The ground-state spin of V₁₂ as a polyhedron of 4 triangles, 2 quadrilaterals and 4 pentagons

Sites 1, 4, 7, 8, 11, 12 are V³⁺ (s = 1); sites 2, 3, 5, 6, 9, 10 are V⁴⁺ (s = 1/2). H = Σ J Sᵢ·Sⱼ over 20 bonds (model values, cm⁻¹):
J = 120 on 2–3, 9–10
J = 60 on 1–2, 1–5, 3–4, 4–5, 6–7, 6–12, 7–9, 10–12
J = 20 on 2–8, 3–11, 5–6, 8–9, 10–11
J = 10 on 1–8, 4–11, 7–8, 8–11, 11–12
Without diagonalizing, which total spin from 0 to 9 has the least energy E(S)? M is the total Sᶻ.

Bounds are rounded outwards (lower ones down, upper ones up). Differences and the percentage come from the printed bounds.

Lieb–Mattis fails on the loop 1–2–8–1, with its 3 antiferromagnetic bonds. A best collinear state turns 3, 5, 7, 8, 10, 12 down and frustrates 1–2, 4–11, 7–8, 10–12, for an energy −395 + 2×80 = −235 and |M| = 0. A matrix-product state certifies E(0) ≤ −446.04. Any sector with a lower bound above that is out.

Split H − 200M into solvable pieces, whose minima add up to a lower bound. S(A) sums the spins on the sites A, and a ⊗ b → c gives the sizes of two spins and of their sum. M′ is a piece's own M:
  40 S₁·S₂ − 60M′ is least at 1 ⊗ 1/2 → 1/2: 40×(−1) − 60×(1/2) = −70; likewise S₃·S₄, S₇·S₉ and S₁₀·S₁₂
  60 S₁·S₅ − 90M′ is least at 1 ⊗ 1/2 → 1/2: 60×(−1) − 90×(1/2) = −105; likewise S₄·S₅, S₆·S₇ and S₆·S₁₂
  120 S₂·S₃ − 90M′ is least at 1/2 ⊗ 1/2 → 0: 120×(−0.75) − 90×0 = −90; likewise S₉·S₁₀
  20 S₅·S₆ − 20M′ is least at 1/2 ⊗ 1/2 → 0: 20×(−0.75) − 20×0 = −15
  10 S₈·S₁₁ − 20M′ is least at 1 ⊗ 1 → 1: 10×(−1) − 20×1 = −30
  10 S₂·S(1,8) − 25M′ is least at 1/2 ⊗ 2 → 3/2: 10×(−1.5) − 25×(3/2) = −52.5; likewise S₃·S(4,11), S₉·S(7,8) and S₁₀·S(11,12)
  5 S(1,2,8)² − 25M′ is least at spin 3/2: 5×3.75 − 25×(3/2) = −18.75; likewise S(3,4,11)², S(7,8,9)² and S(10,11,12)²
Bonds in several pieces get their full J: 40 + 2×10 = 60 on 1–2; 2×10 = 20 on 2–8 (and bonds equivalent by symmetry). The pieces' fields total 90 + 60 + 2×25 = 200 on 1, 2, 3, 4, 7, 9, 10, 12; 2×90 + 20 = 200 on 5, 6; 4×25 + 20 = 120 on 8, 11. The field missing on single spins costs at most 2×80×1 = 160. Subtract the squares' s(s+1) terms, 95. The sum is −4×70 − 4×105 − 2×90 − 15 − 30 − 4×52.5 − 4×18.75 − 160 − 95 = −1465, so at M = S, E(S) ≥ −1465 + 200S. That reaches −446.04 at S ≈ 5.09, and excludes S ≥ 6.

A moment bound minimizes ⟨H⟩ requiring only ⟨O†O⟩ ≥ 0 for spin polynomials O of a given degree (at degree 3, scalars and vectors on connected sites), and that S² acts as S(S+1) in the moments used. Optimality adds two facts about a sector's lowest state: ⟨[H, Sᵢ·Sⱼ×Sₖ]⟩ = 0, and ⟨[O, [H, O]]⟩ ≥ 0 for O = Σ c Sᵢ·Sⱼ. Certified bounds on E(S) (costs are for S = 0), with a dash where one wasn't run:
S | multiplets | degree 1 (21 moments, <0.1 s) ≥ | degree 2 (512, 0.6 s) ≥ | + optimality (512, 0.9 s) ≥ | + degree 3 (2351, 9 s) ≥ | trial ≤
0 | 628 | −708.05 | −455.32 | −452.50 | −446.67 | −446.04
1 | 1608 | −701.68 | −454.65 | −451.67 | −444.95 | −443.97
2 | 1945 | −687.21 | −445.73 | – | – | –
3 | 1667 | −661.59 | −423.54 | – | – | –
4 | 1092 | −621.47 | −388.19 | – | – | –
5 | 554 | −563.30 | −335.44 | – | – | –
The spins not listed are already excluded.

Degree 1 removes none; degree 2 removes S = 2 to 5; optimality removes none; degree 3 removes S = 1. E(0) is enclosed to 0.63 cm⁻¹ (0.14% of 446.04). So the ground state has S = 0, as the collinear state suggests. The lowest level of another spin lies between −445.73 + 446.04 = 0.31 and −443.97 + 446.67 = 2.7 cm⁻¹ higher.

Uncertified, symmetrized ⟨Sᵢ·Sⱼ⟩ at S = 0 in the last relaxation (trial state in brackets), for one bond of each symmetry class: −0.84 (−0.85) on 1–2, −0.60 (−0.60) on 1–5, 0.04 (0.08) on 1–8, −0.29 (−0.28) on 2–3, −0.15 (−0.15) on 2–8, −0.13 (−0.13) on 5–6, −1.88 (−1.94) on 8–11.